Is there a gap in a qutrit chain with the moves 01 ↔ 10 and 02 ↔ 20?

Each site of an infinite chain has the states |0⟩, |1⟩, |2⟩, and H = Σhᵢ, where hᵢ acts on 2 consecutive sites as P₁ + P₂ + P₃, with orthogonal projectors on
P₁: 3|01⟩ − |10⟩
P₂: |02⟩ + |20⟩
P₃: the span of |11⟩, |22⟩
Bound Δ, the infimum of the positive spectrum over all finite defects and domain walls between zero-energy states.

All bounds are rounded outwards (lower ones down, upper ones up).

The moves conserve the counts N(1) and N(2). Up to period 3, the repeating patterns on which no term acts are 0 and 12.

On 3 sites, h₁+h₂ splits the strings on which it acts into connected classes:
001 010 100: [[9,−3,0], [−3,10,−3], [0,−3,1]]/10, eigenvalues 0, 7/10, 13/10
002 020 200: [[1,1,0], [1,2,1], [0,1,1]]/2, eigenvalues 0, 1/2, 3/2
011 101 110: [[19,−3,0], [−3,10,−3], [0,−3,11]]/10, eigenvalues 7/10, 13/10, 2
012 102 120: [[9,−3,0], [−3,6,5], [0,5,5]]/10, characteristic polynomial x(20x² − 40x + 19), eigenvalues 0, (10 − √5)/10, (10 + √5)/10
021 201 210: [[5,5,0], [5,14,−3], [0,−3,1]]/10, characteristic polynomial x(20x² − 40x + 11), eigenvalues 0, (10 − 3√5)/10, (10 + 3√5)/10
022 202 220: [[3,1,0], [1,2,1], [0,1,3]]/2, eigenvalues 1/2, 3/2, 2
111 (and 1 more with this spectrum): 2
112 (and 3 more with this spectrum): 1

Lower bounds. Let εₘ be the least nonzero level of m consecutive terms with open ends. Terms more than 1 apart commute, so their products are ≥ 0, and ‖h‖ ≤ 1. Squaring the block and adding its translates, as Knabe did, then gives Δ ≥ (mεₘ − 1)/(m − 1), which no length below makes positive. A semidefinite program also looks for a γ for which H² − γH splits into positive m-term pieces and positive distant products, so Δ ≥ γ.
m | largest matrix | εₘ ≥ | in the class of | unknowns in the program | γ | seconds
2 | 3 | 0.3291 | 021 | 4 | none | 0.03
3 | 6 | 0.2363 | 0021 | 30 | none | 0.04
4 | 10 | 0.1909 | 00002 | 170 | none | 0.1
5 | 20 | 0.1339 | 000002 | – | not run | 0.1
6 | 35 | 0.0990 | 0000002 | – | not run | 0.2
7 | 70 | 0.0761 | 00000002 | – | not run | 0.6

Upper bounds. H maps a finite defect in such patterns only to other shapes and positions of it, and any positive level among these is at least Δ (z is the Bloch phase per step, tried at ±1). A search of hundreds of defects for low levels gave these examples:
- …000 1 000… only hops, in steps of 1. On it 10H = 10 − 3z − 3z⁻¹. At z = 1 this is 2/5.
- …1212 0 1212… and …2121 0 2121… form a closed class, which travels in steps of 2. On it 10H = [[14,5−3z⁻¹], [5−3z,6]]. At z = −1 the lowest level is (5 − 2√5)/5 ≤ 0.1056.
- …000 2 000… only hops, in steps of 1. On it 2H = 2 + z + z⁻¹. Its rank is 0 at z = −1 but 1 at z = 1. So a band rises continuously from zero, as about 0.50 times the squared change in wave number.

Hence Δ = 0, and no block of any length could give a positive bound.